Bounds on the spin states of ions of spin 1/2 and 1 joined by a ligand at 135°

The cluster has five orbitals and seven electrons, with model parameters in eV:
- ion A: orbital d₁ at ε = −5; U = 8
- ligand L: orbitals x and y at ε = −6; U = 3, J = 0.6
- ion B: orbitals d₁ and d₂ at ε = −11; U = 8, J = 1
Each atom has Σ εᵢnᵢ + U Σ nᵢ↑nᵢ↓, plus Kanamori's (U − 5J/2)nᵢnⱼ − 2J Sᵢ·Sⱼ + J(c†ᵢ↑c†ᵢ↓cⱼ↓cⱼ↑ + h.c.) for each pair of its orbitals. The hopping −t Σσ (c†ᵢσ cⱼσ + h.c.) has t = 0.74 for A(d₁)–L(x); t = −0.74 for B(d₁)–L(x); t = 0.31 for A(d₁)–L(y) and B(d₁)–L(y).

E(S) is this finite model's lowest energy with total spin S, measured from −34 eV, the rounded minimum without hopping. Which spin is lowest, and how much of the Hilbert space does a proof need?

Bounds are rounded outwards (lower ones down, upper ones up, after a tiny safety margin that can shift even round values). Unless stated otherwise, differences and percentages come from the printed numbers.

Write n(s) for an atom with n electrons and spin s. The atomic multiplets used below are
- A: 0(0) at 0; 1(1/2) at −5; 2(0) at −2
- L: 2(1) at −10.8; 2(0) at −9.6 and −8.4; 3(1/2) at −12; 4(0) at −12
- B: 1(1/2) at −11; 2(1) at −17; 2(0) at −15; 3(1/2) at −14

Sort the states of spin S into classes by the multiplet on each atom. If a state's parts have lengths xₖ, then ⟨H⟩ ≥ Σ fₖxₖ² − 2Σ τₖₗxₖxₗ, where fₖ is class k's atomic energy and τₖₗ, for l < k, is the norm of the hopping between two classes. So this comparison matrix's lowest eigenvalue bounds E(S) from below. H also conserves the parity of the electron count in each of {A(d₁), L(x), L(y), B(d₁)} and B(d₂), so each parity sector can have its own matrix, and E(S) is at least the least of their bounds. Numerically a lowest state lies in (even, odd) for S = 1/2 and 3/2. There the matrix has 10 classes for S = 1/2 and four classes for S = 3/2.

class | A L B | f | τ to earlier rows, S = 1/2 | τ to earlier rows, S = 3/2 | x² at the bound, S = 1/2 | true weight
1 | 1(1/2) 4(0) 2(1) | 0 | – | – | 0.844 | 0.883
2 | 1(1/2) 4(0) 2(0) | 2 | – | no such state | 0.010 | 0.00002
3 | 1(1/2) 3(1/2) 3(1/2) | 3 | 0.802 to 1, 0.802 to 2 | 0.802 to 1 | 0.078 | 0.057
4 | 2(0) 3(1/2) 2(1) | 3 | 0.802 to 1 | 0.802 to 1 | 0.059 | 0.057
5 | 2(0) 3(1/2) 2(0) | 5 | 0.802 to 2 | no such state | 0.0009 | 0.00004
6 | 2(0) 2(1) 3(1/2) | 7.2 | 0.802 to 3, 0.401 to 4, 0.695 to 5 | 0.802 to 3, 0.802 to 4 | 0.002 | 0.0003
7 | 0(0) 4(0) 3(1/2) | 8 | 1.13 to 3 | no such state | 0.001 | 0.0004
8 | 2(0) 2(0) 3(1/2) | 8.4 | 0.802 to 3, 0.695 to 4, 0.401 to 5 | no such state | 0.002 | 0.001
9 | 2(0) 4(0) 1(1/2) | 9 | 0.983 to 4, 0.567 to 5 | no such state | 0.0007 | 0.0003
10 | 2(0) 2(0) 3(1/2) | 9.6 | 0.802 to 3, 0.695 to 4, 0.401 to 5 | no such state | 0.002 | 0.0006

With their entries unrounded, the matrices' lowest eigenvalues are at least −0.457 and −0.399. Next, keep all states below a cut in f. Alone they give an upper bound. Keeping their coupling to the rest, whose own block is replaced by floors from its comparison matrix, gives a lower bound. For S = 1/2 the cuts keep 1, 3, 18 and 32 of 40 states. The last row is a verified diagonalization, and the others took 0.1 s in all.

method | E(1/2) | E(3/2)
classes by charge alone | ≥ −0.626 | ≥ −0.402
classes by multiplet | ≥ −0.485 | ≥ −0.402
classes by multiplet and parity | ≥ −0.457 | ≥ −0.399
cut at 1 eV | [−0.457, 0.001] | [−0.399, 0.001]
cut at 3 eV | [−0.457, 0.001] | [−0.399, 0.001]
cut at 6 eV | [−0.407, −0.380] | [−0.390, −0.380]
cut at 10 eV | [−0.407, −0.406] | [−0.390, −0.389]
all states | [−0.4064, −0.4063] | [−0.3900, −0.3899]

For S = 1/2 the multiplet bound in the sector shown misses the last row's upper end by 0.0507 eV, or 12% of |E(1/2)|, which measures the gain from hopping. Making the true state's couplings between classes all negative accounts for <0.1% of the unrounded slack; that part is interference around loops of classes. The ground state is a doublet, and the quartet is 16.3 to 16.5 meV higher. Given its upper bound, the rows down to classes by charge alone already exclude the other spin shown.

With every hopping scaled, the bound by multiplet and parity and a numerical eigenvector give these brackets.

factor | E(1/2) | E(3/2) | width/|E(1/2)|
0.25 | [−0.02695, −0.02671] | [−0.02669, −0.02663] | 0.90%
0.5 | [−0.1092, −0.1056] | [−0.10515, −0.10443] | 3.4%
1.5 | [−1.072, −0.866] | [−0.834, −0.802] | 24%
2 | [−1.926, −1.453] | [−1.368, −1.298] | 33%